⁴⁶Sc in the f7/2–p3/2 shell model with pairing and quadrupole forces, spin 2

⁴⁶Sc is modelled as one proton and five neutrons outside an inert ⁴⁰Ca core, in the finite basis of the orbits 0f7/2 and 1p3/2 at ε = 0 and 2.1 MeV. They interact only through isovector pairing of time-reversed states, with G = 0.4 MeV (so that a J = 0 pair in one orbit gains (j + ½)G), and the force −0.06 MeV·(r₁r₂/b²)² P₂(cos θ₁₂) between distinct nucleons, for oscillator orbitals of length b. Bound E, the lowest of the 103 levels with spin I = 2.

After allowing for any numerical error, bounds are rounded outwards (lower ones down, upper ones up). Gaps come from the printed numbers, and each set of other percentages is rounded to sum to 100%, counting any unlisted rest.

Diagonal elements of the interaction V, in MeV:
f7/2–f7/2, J = 0…7: −1.89, −0.23, −0.14, −0.01, 0.10, 0.15, 0.10, −0.14
f7/2–p3/2, J = 2…5: −0.17, 0.03, 0.24, −0.30 (T = 0) and −0.18, 0.09, 0.06, 0.14 (T = 1)
p3/2–p3/2, J = 0…3: −1.04, −0.05, 0.15, −0.05
Between J = 0 pairs in f7/2, p3/2, V ≈ [−1.89, −1.44; −1.44, −1.04].

Average over all determinants of protons (f7/2)¹, neutrons (f7/2)⁵. Pair counts times means of the unrounded V, isospin 0 then 1, are 2.8125·(−0.0321) + 12.1875·(−0.0158) for f7/2–f7/2. With Σε = 0, this centroid, taken without regard to spin, is −0.28.

H is the sum over 15 pairs of V + (ε₁ + ε₂)/5, whose lowest eigenvalues, with their (J, T), are at least −2.713 (0, 1), −0.301 (1, 0), −0.210 (2, 1) and −0.136 (7, 0). So E ≥ 15·(−2.713) ≥ −40.70. By Yang's bound one pair state holds at most 6·20/(2·24) = 5/2 pairs, so filling the multiplets gives E ≥ (15/2)·(−2.713) + (15/2)·(−0.301) ≥ −22.61.

Minimizing ⟨H⟩ over two-body density matrices that obey necessary conditions gives a lower bound. Coupled to good angular momentum, the matrix has 30 entries, with ⟨I²⟩ = 6 (which fixes the spin only on average) and ⟨T²⟩ ≥ 6. D, Q and G require ⟨O†O⟩ ≥ 0 for O = aa, a†a† and a†a, and T1 and T2 require ⟨O†O + OO†⟩ ≥ 0 for a†a†a† and a†a†a, in blocks labelled by the rank and isospin of O. Where a row's optimum clearly violates a block not yet imposed, one is named. The last row gives up isospin averaging, to fix exactly Z = 1 valence proton.
conditions | blocks, largest size | E ≥ | gap | violated eigenvalue | time
D | 12, 3 | −22.20 | 853% | G(1, 0): −0.83 | 20 ms
DQ | 24, 3 | −22.20 | 853% | G(1, 0): −0.83 | 30 ms
DG | 28, 4 | −6.23 | 159% | T2(5/2, 1/2): −0.040 | 40 ms
DQG | 40, 4 | −6.23 | 159% | T2(5/2, 1/2): −0.040 | 70 ms
+T1 | 58, 12 | −6.23 | 159% | T2(5/2, 1/2): −0.040 | 0.1 s
+T2 | 79, 34 | −5.34 | 120% | – | 0.4 s
+sharp Z | 86, 68 | −4.25 | 73% | – | 3 s
From above, diagonalization (813 states, 80 ms) gives −2.58. So −4.25 ≤ E ≤ −2.58 MeV, with the lower bound from the +sharp Z row, whose own certificate isn't printed. Gaps to that upper bound are shares of 2.30 MeV, the trial state's gain below the centroid.

In the trial state, the DQG certificate's squares make up its gap of 3.65 MeV (G 67%, D 33%). Of its 16 G blocks, these matter most. Listed, from unrounded values, are the lowest eigenvalue at the DQ optimum, the MeV lost if the block is dropped, its squares' value in the trial state, and the main transitions in its leading square.
block | eigenvalue | loss | value | transitions
(3, 0) | −0.83 | 1.8 | 0.58 | 74% p3/2→p3/2, 20% f7/2→f7/2, 5% p3/2→f7/2
(5, 0) | −0.53 | 1.4 | 1.12 | 54% f7/2→f7/2, 38% p3/2→f7/2, 8% f7/2→p3/2
(7, 0) | −0.31 | 0.69 | 0.59 | 100% f7/2→f7/2
(1, 0) | −0.83 | 0.16 | 0.02 | 100% p3/2→p3/2
(4, 0) | −0.53 | 0.062 | 0.09 | 84% p3/2→f7/2, 15% f7/2→p3/2
(2, 0) | −0.53 | 0.0094 | 0.02 | 77% p3/2→f7/2, 22% f7/2→p3/2

The orbits' occupations (uncertified), and the number of pairs in the fullest J = 0 isotriplet:
optimum | f7/2 | p3/2 | pairs
DQ | 4.35 | 1.65 | 8.75
DQG | 5.29 | 0.71 | 2.34
+T1 | 5.29 | 0.71 | 2.34
+T2 | 5.44 | 0.56 | 2.17
diagonalization | 5.69 | 0.31 | 1.27

The lowest level of each of these spins, with the same H, has these two lower bounds and upper bound:
I | DQG | +T2, proton number fixed exactly | E ≤
0 | −6.31 | −3.82 | −3.03
1 | −6.28 | −4.10 | −2.01
2 | −6.23 | −4.25 | −2.58
3 | −6.16 | −4.29 | −2.14
4 | −6.06 | −4.16 | −2.63
5 | −5.94 | −3.92 | −2.11
6 | −5.79 | −3.59 | −2.64
These figures can't order I = 1, 2, 3, 4, 5 or 6 against I = 0.